Barta bounds for the 1sσ level of AlH¹³⁺ at R = 0.5

An electron in ℝ³ has H = −½Δ − 13/r_A − 1/r_B in atomic units, with A and B fixed 0.5 apart. With ξ = (r_A+r_B)/0.5 and η = (r_B−r_A)/0.5, 1sσ is f(ξ)g(η), where f has no node and g has no node. We enclose its energy E without any integral.

Bounds are rounded outwards (lower ones down, upper ones up). Gaps come from the printed bounds.

The atomic ψ = exp(−13r_A) has Hψ/ψ = −169/2 − 1/r_B, which has no floor. With both cusps, exp(−13r_A − r_B) has Hψ/ψ = −85 − 13cos θ, where AB subtends θ at the electron, so −98 ≤ E ≤ −72.

For E = −8p², 2r_Ar_B(H−E) acts on fg as the sum of
X = −(ξ²−1)∂² − 2ξ∂ + p²(ξ²−1) − 7ξ and Y = −(1−η²)∂² + 2η∂ + p²(1−η²) − 6η.
X's lowest eigenvalue α and Y's lowest β grow with p and cancel at 1sσ, so α + β ≥ 0 at some p proves E ≥ −8p². By Barta's inequality they lie within the ranges of Xf/f and Yg/g for positive trial functions.

From below, take p = 3.31, t = (ξ−1)/(ξ+1) in [0,1), and f = (ξ+1)^(0.06) e^(−3.31ξ). Then Xf/f has the term (6.62×1.06 − 7)ξ ≥ 0.0172, and the rest is −0.4572 − 0.0036t, which runs from −0.4572 at t = 0 to −0.4608 at 1. Adding the ξ term's 0.0172, α ≥ −0.444.
Put g = exp(∫v dη) with v = 3.02 + 0.25η. Then Yg/g = 10.9561 − 6η − 10.9561η² − (1−η²)(9.3704 + 1.51η + 0.0625η²) + 2η(3.02 + 0.25η)
= 1.5857 − 1.47η − 1.1482η² + 1.51η³ + 0.0625η⁴,
whose turning and end values are 0.4600 at η = −1, 1.8971 at −0.37, 0.4666 at 0.85 and 0.5400 at 1. So β ≥ 0.460, α + β ≥ 0.016, and E ≥ −8(3.31)² ≥ −87.7. Here and below, coefficients are shown rounded, but each step and value uses the exact ones.

From above, take p = 3.285, and f = (ξ+1)^(0.06) e^(−3.285ξ). Then Xf/f has the term (6.57×1.06 − 7)ξ ≤ −0.0358, and the rest is −0.4542 − 0.0036t, which runs from −0.4542 at t = 0 to −0.4578 at 1. Adding the ξ term's −0.0358, α ≤ −0.490.
Put g = exp(∫v dη) with v = 3.22 + 0.02η. Then Yg/g = 10.7912 − 6η − 10.7912η² − (1−η²)(10.3884 + 0.1288η + 0.0004η²) + 2η(3.22 + 0.02η)
= 0.4028 + 0.3112η − 0.3632η² + 0.1288η³ + 0.0004η⁴,
whose turning and end values are −0.4000 at η = −1, 0.4871 at 0.66 and 0.4800 at 1. So β ≤ 0.488, α + β ≤ −0.002, and E ≤ −8(3.285)² ≤ −86.32.

At p = 3.31, β's floor 0.460 becomes −5.50 without the coefficient 3.02 and −0.04 without the coefficient 0.25. Without (ξ+1)^(0.06), Xf/f would fall like −0.38ξ and give no bound.

Tuning p and the polynomials in the two exponents, of the listed degrees in t and η, gives these bounds on E. It starts from a fit to the finite-difference results below. The slack is how far the floors lie under α and β at the true p.
degrees | lower | upper | gap/(−E) | slack under α, β | time
0, 0 | −326 | −13 | 362% | 0.004, 6 | 4 ms
0, 1 | −98.1 | −86.4 | 14% | 0.004, 0.5 | 40 ms
1, 2 | −87.25 | −86.48 | 0.89% | 2×10⁻⁵, 0.05 | 90 ms
1, 3 | −86.60 | −86.49 | 0.13% | 2×10⁻⁵, 0.008 | 90 ms
2, 4 | −86.516 | −86.499 | 0.020% | <10⁻⁶, 0.001 | 90 ms
3, 6 | −86.50203 | −86.50117 | 0.00099% | <10⁻⁶, 5×10⁻⁵ | 0.2 s
4, 8 | −86.50143 | −86.50127 | 0.00018% | <10⁻⁶, 3×10⁻⁶ | 0.2 s

Finite differences, uncertified, give E ≈ −86.5014 and α = −β ≈ −0.4881. At degree 2, the best Yg/g touches its floor at −1.00 (weight 0.06) and 0.87 (weight 0.94), the weights being the Lagrange multipliers of the search for the highest floor. As a distribution these have ⟨η⟩ = 0.76 and ⟨η²⟩ = 0.77, against the true 0.85 and 0.74.